Weighted clusters for the spin-1/2 ring-exchange model on a bond-depleted face-centred cubic lattice, J = (1, 1, 1), K = 1

Spins 1/2 sit on an infinite face-centred cubic lattice with 1/3 of its bonds removed. Its 3D cell has two sites (A1, A2), and A2(0,0,1) is A2 shifted by (0,0,1) cells. Each cell's eight bonds form three symmetry classes:
class 1, J₁ = 1: A1–A2, A1–A2(0,0,1) (making chains)
class 2, J₂ = 1: A1–A1(1,0,0), A2–A2(0,1,0) (making chains)
class 3, J₃ = 1: A1–A2(−1,0,0), A1–A2(0,−1,0), A1–A2(−1,0,1), A1–A2(0,−1,1) (making sheets)
H = Σ J Sᵢ·Sⱼ + K Σ R counts each bond once, with K = 1 and ħ = 1. Each cell has a term R on the rings A1–A2(−1,0,1)–A1(0,0,1)–A2(0,−1,1) and A1–A2(0,−1,0)–A1(1,−1,0)–A2(0,−1,1). It is the cyclic permutation of the four spins plus its inverse. Bound the ground-state energy per site, e.

Bounds are rounded outwards (lower ones down, upper ones up). Unless stated otherwise, gaps and percentages come from the printed numbers.

Let c₁, c₂, c₃ be the means of ⟨S·S⟩ over each class and r that of ⟨R⟩ over the rings. Then e = c₁ + c₂ + 2c₃ + r. One bond has S·S = −3/4, 1/4 at total spin 0, 1, with levels −0.75, 0.25. R lies between −2 and 2. Term by term, e ≥ −4 × 0.75 − 2 = −5.0000.

Any state bounds e from above. These repeat a unit along the given cell vectors, perhaps with commuting or disjoint gates on top, so that interval arithmetic can evaluate them on the infinite lattice.
optimized unit | repeated by | e ≤
twelve unentangled spins | (1,2,0) (1,−1,1) (1,−1,−1) | −0.6875 + 10⁻⁶
one 16-site cluster | (2,0,−1) (1,1,1) (0,2,−1) | −1.0718
one 16-site cluster joined by four 4-site gates | (2,0,−1) (1,1,1) (0,2,−1) | −1.2078

For Anderson's cluster bound, spread one cell's total couplings, 2 for c₁, 2 for c₂, 4 for c₃ and 2 for r, over the matching terms in a cluster, to make an operator W. Averaged over its symmetry copies, ⟨W⟩ = 2e in the ground state, so e ≥ λ/2 for its lowest eigenvalue λ. The weights can be tuned, and other terms added with weights that cancel over equivalent places, since neither changes that average. These are six of 48 clusters tried with tuned weights, each the best trade-off of bound and simplicity in its size range, except V, picked as a weaker contrast:
I, A1 with five of its eight neighbours and one further site: A1, A1(1,0,0), A2, A2(0,0,1), A1(0,1,0), A2(0,−1,0), A2(0,−1,1)
II, a class-3 bond with seven of its 13 neighbours: A1, A2(−1,0,0), A2, A1(0,0,−1), A2(0,−1,0), A1(−1,0,0), A2(−1,−1,0), A2(−1,0,1), A1(−1,1,0)
III, A1 with its eight neighbours and two further sites: A1, A1(−1,0,0), A1(1,0,0), A2(−1,0,0), A2(−1,0,1), A2, A2(0,0,1), A2(0,−1,0), A2(0,−1,1), A1(0,0,1), A1(0,0,−1)
IV, A1 with its eight neighbours and four further sites: A1, A1(−1,0,0), A1(1,0,0), A2, A2(0,0,1), A2(0,−1,0), A2(0,−1,1), A1(0,−1,0), A1(1,−1,0), A2(−1,0,0), A2(−1,0,1), A1(0,0,1), A1(0,0,−1)
V, a class-2 bond with ten of its twelve neighbours and one further site: A1, A1(1,0,0), A1(2,0,0), A2, A2(0,0,1), A2(0,−1,0), A2(0,−1,1), A2(1,0,0), A2(1,0,1), A2(1,−1,0), A2(1,−1,1), A1(1,−1,0), A1(−1,0,0)
VI, A1 with its eight neighbours and five further sites: A1, A1(−1,0,0), A1(1,0,0), A2, A2(0,0,1), A2(0,−1,0), A2(0,−1,1), A1(0,−1,0), A1(1,−1,0), A2(−1,0,0), A2(−1,0,1), A1(−1,1,0), A1(0,0,1), A1(0,0,−1)

The table has certified lower bounds on e, with the number of free weights in brackets. The gap is from a row's best bound to the best trial state's energy, relative to 1.4578, that state's depth below the infinite-temperature energy 0.25.
cluster | sites | bonds by class | equal weights | tuned weights | added pair terms | added four-site terms | gap | seconds
I | 7 | 2+3+6 | −2.7676 | −2.7642 (3) | −2.7642 (4) | none free | 107% | 0.1
II | 9 | 4+3+8 | −2.5369 | −2.3981 (13) | −2.3884 (21) | −2.3648 (57) | 79% | 1
III | 11 | 6+4+10 | −2.5938 | −2.0808 (8) | −2.0557 (14) | −2.0230 (51) | 56% | 3
IV | 13 | 8+5+12 | −2.2685 | −1.9922 (12) | −1.9546 (27) | not run | 51% | 6
V | 13 | 6+7+10 | −2.9451 | −2.7068 (10) | −2.6767 (25) | not run | 101% | 5
VI | 14 | 8+5+14 | −2.0904 | −1.8391 (14) | −1.8239 (35) | not run | 42% | 6
On VI, tuned weights close 28% of the gap from −2.0904 and added pair terms 1.7%. The 11 sites of III beat the 13 of V by 0.6537.

Number the sites of VI from 1 to 14. Each row's terms share its weight evenly.
for | terms | equal weight | mean in a ground state of that W | tuned weight
c₁ | 1–4, 1–5 | 0.5 | −0.107 | 1.43
c₁ | 2–10, 2–11 | 0.5 | −0.245 | 0.24
c₁ | 4–14, 5–13 | 0.5 | −0.213 | 0.11
c₁ | 6–8, 7–8 | 0.5 | −0.100 | 0.22
c₂ | 1–2 | 0.4 | −0.237 | 0.57
c₂ | 1–3 | 0.4 | 0.044 | 1.1
c₂ | 4–6, 5–7 | 0.8 | −0.105 | 0.31
c₂ | 8–9 | 0.4 | −0.422 | 0.02
c₃ | 1–6, 1–7 | 4/7 | −0.143 | 1.73
c₃ | 1–10, 1–11 | 4/7 | −0.056 | 1.74
c₃ | 3–4, 3–5 | 4/7 | −0.486 | 0.3
c₃ | 6–9, 7–9 | 4/7 | −0.160 | 0.01
c₃ | 6–14, 7–13 | 4/7 | −0.279 | 0.2
c₃ | 10–12, 11–12 | 4/7 | −0.306 | −0.07
c₃ | 10–14, 11–13 | 4/7 | −0.216 | 0.09
r | 1–6–9–7 | 0.5 | −1.213 | 0.53
r | 1–11–13–7, 14–10–1–6 | 1 | −1.329 | 0.99
r | 12–10–1–11 | 0.5 | −1.284 | 0.48
Equal weights let c₃ be −0.486 on 3–4 but −0.056 on the equivalent 1–10. Tuning gives these two terms the weights 0.15 and 0.87, and both means become −0.159 in a mixture of the tuned W's lowest states. For total Sᶻ = 0, 1, 2, 3, 4, W's lowest levels are −3.6793, −3.6793, −3.6780, −3.6744, −3.5011, and no other sector goes below the least of them. With these rounded weights, interval Cholesky factorization proves W ≥ −3.6794, so e ≥ −1.8397. The table's −1.8391 comes from a separate certificate, with the weights tuned to seven decimals.

That optimum still tells apart operators that the lattice makes equivalent. Added terms equalize the sets (a), (b) and (c) in turn, each the best of up to four tried, using eight of the 21 further free weights.
set | added terms | mean just before its turn | weight
(a) | S·S on 1–13, 1–14 | 0.003 | −0.072
(a) | S·S on 4–5 | 0.212 | 0.122
(a) | S·S on 6–7 | −0.0004 | 0.029
(a) | S·S on 10–11 | −0.020 | −0.079
(b) | S·S on 6–11, 7–10 | −0.095 | −0.211
(b) | S·S on 9–13, 9–14 | −0.021 | 0.143
(b) | S·S on 12–13, 12–14 | −0.035 | 0.068
(c) | S·S on 1–8 | 0.014 | 0.023
(c) | S·S on 2–12 | 0.034 | 0.032
(c) | S·S on 3–9 | 0.004 | 0.002
(c) | S·S on 4–10, 5–11 | −0.044 | −0.057
The 18 earlier weights are now 1.726, 0.127, 0.034, 0.113, 0.582, 1.242, 0.152, 0.024, 1.737, 1.609, 0.402, 0.093, 0.172, −0.073, 0.06, 0.517, 0.973, 0.51. With this rounding, W ≥ −3.6515, so e ≥ −1.8258, a gain of 0.0139. With unrounded weights, the three steps bring 63%, 29% and 8% of the gain. The table's −1.8239 comes from a separate certificate, with all 35 free weights tuned to seven decimals.

The best lower bound is the table's entry for VI with added pair terms, whose certificate isn't printed. So −1.8239 ≤ e ≤ −1.2078, which is 0.5203 to 1.1364 below the unentangled state's −0.6875. Diagonalizing 20 sites with periods (2,−1,0) (1,2,0) (0,0,2) gives an uncertified −1.6015.
uncertified mean | optimum of cluster VI | best trial state | difference × coefficient in e
c₁ | −0.0864 | −0.0394 | 0.0470
c₂ | −0.1290 | −0.0766 | 0.0524
c₃ | −0.1616 | −0.1237 | 0.0758
r | −1.2852 | −0.8445 | 0.4407
The last column adds up to 0.6159, which differs from cluster VI's gap of 0.6161 owing to rounding.

Retuning cluster IV, without added terms, at other values of K gives these bounds, beside its uncertified means:
K | e ≥ | c₁ | c₂ | c₃ | r
0.25 | −0.9972 | −0.14 | −0.14 | −0.22 | −1.06
0.5 | −1.2967 | −0.13 | −0.14 | −0.19 | −1.30
0.75 | −1.6357 | −0.11 | −0.12 | −0.18 | −1.40
1.25 | −2.3581 | −0.07 | −0.10 | −0.17 | −1.48
1.5 | −2.7289 | −0.07 | −0.09 | −0.17 | −1.49
2 | −3.4790 | −0.06 | −0.07 | −0.17 | −1.51
Used as a trial state at another K, the original ground state has energy e + (r)(K − 1), which can't be below that row's bound. Since e ≤ −1.2078, K = 0.25 gives r ≤ (−0.9972 + 1.2078)/(−0.75) ≤ −0.280.